Bottom of the lowest band, from local energies, in a hexagonal lattice with space group P3

A particle in the infinite continuum has H = −∇² + V, where

V = 0.1 C₁ − 0.05 C₂ + 0.05 C₃
C₁ = cos z
C₂ = sin(x − z) − sin(y + z) − sin(x − y + z)
C₃ = sin(2x − y) − sin(x − 2y) − sin(x + y)

The coordinates are the phases bᵢ·r of the cell's reciprocal basis, so ∇² = ∂x² + ∂x∂y + ∂y² + 0.5∂z², with energies in units of ħ²b₁²/2m. Reciprocal vectors G = (h, j, l) have integer entries, and |G|² = h² + hj + j² + 0.5l². Bound the least energy E₀, which is measured from V's mean.

Bounds are rounded outwards (lower ones down, upper ones up). Percentages come from the printed numbers.

Term by term V ≥ −(0.1×1 + 0.05×3 + 0.05×3) = −0.4, and subdividing the cell proves V ≥ v = −0.247. To improve on E₀ ≥ −0.247, write H = (∇ + ∇S)†·(∇ + ∇S) + ε, with S real and periodic. Here ε = V + ∇²S − |∇S|² is the local energy of exp(−S). The first term is nonnegative and annihilates exp(−S), so min ε ≤ E₀ ≤ max ε (Barta).

Build S from C₁, C₂ and C₃. Each symmetrized wave C below has −∇²C = tC, so its coefficient in ∇Cᵢ·∇Cⱼ is that in CᵢCⱼ times (tᵢ + tⱼ − t)/2.

wave | t | size at most
C₁ | 0.5 | 1
C₂ | 1.5 | 3
C₃ | 3 | 3
C₄ = sin x − sin y − sin(x − y) | 1 | 3
C₅ = cos 2z | 2 | 1
C₆ = cos(2x − y) + cos(x − 2y) + cos(x + y) | 3 | 3
C₇ = cos(x + 2z) + cos(y − 2z) + cos(x − y − 2z) | 3 | 3
C₈ = sin(x − 2z) − sin(y + 2z) − sin(x − y + 2z) | 3 | 3
C₉ = sin(2x − y + z) − sin(x − 2y − z) − sin(x + y − z) | 3.5 | 3
C₁₀ = sin(2x − y − z) − sin(x − 2y + z) − sin(x + y + z) | 3.5 | 3
C₁₁ = cos(2x − 2z) + cos(2y + 2z) + cos(2x − 2y + 2z) | 6 | 3
C₁₂ = cos(3x − y − z) + cos(2x − 3y + z) + cos(x + 2y + z) | 7.5 | 3
C₁₃ = cos(3x − 2y + z) + cos(2x + y − z) + cos(x − 3y − z) | 7.5 | 3
C₁₄ = cos 3x + cos 3y + cos(3x − 3y) | 9 | 3
C₁₅ = cos(4x − 2y) + cos(2x − 4y) + cos(2x + 2y) | 12 | 3

C₁² = 1/2 + (1/2) C₅, so |∇C₁|² = 1/4 − (1/4) C₅
C₁C₂ = (1/2) C₄ + (1/2) C₈, so ∇C₁·∇C₂ = (1/4) C₄ − (1/4) C₈
C₁C₃ = (1/2) C₉ + (1/2) C₁₀, so ∇C₁·∇C₃ = 0
C₂² = 3/2 + C₆ − C₇ − (1/2) C₁₁, so |∇C₂|² = 9/4 + (3/4) C₁₁
C₂C₃ = −(1/2) C₁₂ + (1/2) C₁₃, so ∇C₂·∇C₃ = (3/4) C₁₂ − (3/4) C₁₃
C₃² = 3/2 − C₆ + C₁₄ − (1/2) C₁₅, so |∇C₃|² = 9/2 − (3/2) C₆ − (3/2) C₁₄ + (3/2) C₁₅

For S = s₁C₁ + s₂C₂ + s₃C₃, ε has mean −0.25 s₁² − 2.25 s₂² − 4.5 s₃², and its terms include C₁ times 0.1 − 0.5 s₁, C₂ times −0.05 − 1.5 s₂ and C₃ times 0.05 − 3 s₃.

The coefficients 0.2, −1/30 and 1/60 would make ∇²S cancel V. Tuned for a term-by-term estimate, S = 0.2 C₁ − 0.033 C₂ + 0.017 C₃ gives
ε = −0.01375075 − 0.0005 C₂ − 0.001 C₃ + 0.0033 C₄ + 0.01 C₅ + 0.0004335 C₆ − 0.0033 C₈ − 0.00081675 C₁₁ + 0.0008415 C₁₂ − 0.0008415 C₁₃ + 0.0004335 C₁₄ − 0.0004335 C₁₅.
The waves add up to at most 0.04571 in size, so E₀ ≥ −0.0595.

Tuned for the true minimum, S = 0.17 C₁ − 0.032 C₂ + 0.016 C₃ gives
ε = −0.010681 + 0.015 C₁ − 0.002 C₂ + 0.002 C₃ + 0.00272 C₄ + 0.007225 C₅ + 0.000384 C₆ − 0.00272 C₈ − 0.000768 C₁₁ + 0.000768 C₁₂ − 0.000768 C₁₃ + 0.000384 C₁₄ − 0.000384 C₁₅.
Subdivision proves −0.0372 ≤ ε ≤ 0.021 everywhere.

Since min ε is concave in S, it can be maximized numerically, and then proved by subdivision. The listed waves join S in order of their terms' sizes in the last ε above. The shortfall is measured from the upper end of −0.013598 ≤ E₀ ≤ −0.013597, which Ritz's method and a Schur complement give in 431 fully symmetric functions (the ground state is positive, so it has that symmetry).

waves in S | rounded coefficients of C₁, C₂, C₃ | E₀ ≥ | relative shortfall | time
C₁, C₂ and C₃ | 0.17, −0.031, 0.016 | −0.0368 | 171% | 57 ms
+ C₄, C₈ | 0.18, −0.033, 0.017 | −0.0261 | 92% | 0.2 s
+ C₅, C₁₁, C₁₂ | 0.20, −0.033, 0.017 | −0.0174 | 28% | 0.3 s
+ C₆, C₇, C₉, C₁₀, C₁₃, C₁₄, C₁₅ | 0.20, −0.033, 0.017 | −0.0152 | 12% | 0.7 s
+ 15 more from the previous row's ε | 0.20, −0.033, 0.017 | −0.01393 | 2.4% | 4.3 s

Add one wave to C₁, C₂ and C₃ and optimize again, for six of the twelve others. C₄ with a rounded coefficient of 0.0053 gives E₀ ≥ −0.0265 (removing 44% of the shortfall), C₅ with 0.0067 gives −0.0280 (38%), C₈ with −0.0018 gives −0.0266 (44%), C₁₁ with −0.00033 gives −0.0323 (19%), C₁₂ with −0.00018 gives −0.0347 (9.1%) and C₁₃ with −0.00017 gives −0.0347 (9.1%).

Second-order perturbation theory gives −0.1²×(1/2)/0.5 − 0.05²×(3/2)/1.5 − 0.05²×(3/2)/3 ≈ −0.01375, which is provably too low, by about 1.1% of |E₀|.